Closed-walk bounds for the Γ-matrix Kitaev model on a four-coordinated tetragonal net, K = (3, 3, 2)

Spins 3/2, each with five anticommuting Hermitian matrices Γ that square to 1, sit on an infinite four-coordinated tetragonal net. Its 3D cell has eight sites (A1 to A8), and A7(0,0,−1) is A7 shifted by (0,0,−1) cells. Each cell's 16 bonds form three symmetry classes:
class 1, K₁ = 3: A1–A7, A1–A7(0,0,−1), A2–A3, A2–A3(0,0,−1), A4–A8, A4–A8(0,0,1), A5–A6, A5–A6(0,0,1) (making chains)
class 2, K₂ = 3: A1–A2, A3–A7, A4–A5, A6–A8 (making dimers)
class 3, K₃ = 2: A1–A8(0,−1,0), A2–A4, A3–A5(1,0,0), A6–A7(−1,1,0) (making dimers)
A site uses a different Γ for each of its bonds in H = Σ K ΓᵢΓⱼ. Bound the ground-state energy per site, e, without assuming a flux sector.

Bounds are rounded outwards (lower ones down, upper ones up), and any percentage after “over” down. Gaps come from the printed bounds.

Kitaev's mapping turns H into free Majorana fermions with conserved bond signs uᵢⱼ = −uⱼᵢ = ±1. For the best signs, e = −⟨|ε|⟩/2, averaged over the eigenvalues ε of Mᵢⱼ = iKuᵢⱼ. Row sums show |ε| ≤ 11. The moments μₙ = ⟨εⁿ⟩ count closed walks, and odd loops cancel against their reverses. Let w₁, w₂, w₃ be the mean product of iu around these loops, from −1 (π flux) to 1:
w₁: A1–A2–A3–A7, four squares a cell
w₂: A1–A7–A3–A2–A3(0,0,−1)–A7(0,0,−1), four hexagons a cell
w₃: A2–A3–A2(0,0,1)–A4(0,0,1)–A8(0,0,1)–A4, four hexagons a cell
With ΣK² = 31 at A1,
  μ₂ = 31
  μ₄ = 1663 + 324w₁
  μ₆ = 105283 + 42768w₁ + 4374w₂ + 1944w₃
  μ₈ = 7271491 + 4442688w₁ + 822312w₂ + 368064w₃ + 210600v
where −1 ≤ v ≤ 1 averages the 35 further loops a cell that 8 steps can trace.

Cauchy–Schwarz gives e ≥ −√μ₂/2 ≥ −2.7839. An even polynomial that touches t = |ε| from above at 4 and 8 uses more:
  180224 + 19200t² − 192t⁴ + t⁶ − 110592t = (t − 4)²(t − 8)²(176 + 24t + t²) ≥ 0.
Averaging gives 110592⟨|ε|⟩ ≤ 561411 − 19440w₁ + 4374w₂ + 1944w₃, which is at most 587169, at w₁ = −1, w₂ = 1 and w₃ = 1. So e ≥ −21747/8192 > −2.6547.

For a trial sector, take u = 1 along each bond as listed, but −1 on A1–A7(0,0,−1), A2–A3(0,0,−1), A4–A8 and A5–A6, repeated in every cell. Then w₁ = −1, w₂ = 1 and w₃ = 1, and this sector has μ₄ = 1339 and μ₆ = 68833. Hölder's inequality gives e ≤ −√(μ₂³/μ₄)/2 ≤ −2.3584, and polynomials under |ε| of degree 8, 12 and 32 give −2.5634, −2.6029 and −2.6296. An uncertified band sum is −2.6299.

Any even polynomial above |ε| on [0, 11] bounds e from below once every loop is given its worst flux. A linear program picks one of each degree, and Sturm's theorem checks it. The last two columns describe the uncertified optimum, and like the gap they use the loop relations.
degree | loop types | e ≥ | with loop relations | relative gap to −2.6296 | touches at t | w₁, w₂, w₃
2 | 0 | −2.7839 | −2.7839 | 5.9% | 5.6 | –
4 | 1 | −2.7183 | −2.7183 | 3.4% | 5.2, 11.0 | −1
6 | 3 | −2.6526 | −2.6526 | 0.87% | 4.0, 7.5 | −1, 1, 1
8 | 9 | −2.6510 | −2.6470 | 0.66% | 3.8, 7.3, 11.0 | −1, 1, 1
10 | 27 | −2.6510 | −2.6348 | 0.20% | 3.0, 5.7, 8.0 | −1, 1, 1
12 | 104 | −2.6510 | −2.6336 | 0.15% | 2.9, 5.5, 7.9, 11.0 | −1, 1, 1
The 2488 loop relations at degree 12 are among the linear inequalities that follow when two loops' signs fix that of a third.

The best lower bound is the table's entry for degree 12 with loop relations, from a separate polynomial that isn't printed. So −2.6336 ≤ e ≤ −2.6296. At degree 12 with the loop relations, w₁ ≥ −0.96 would force e ≥ −2.6292, so over 98% of those squares have π flux; and w₂ ≤ 0.94 would force e ≥ −2.6289, so over 97% of those hexagons have zero flux; and w₃ ≤ 0.31 would force e ≥ −2.6295, so over 65% of those hexagons have zero flux.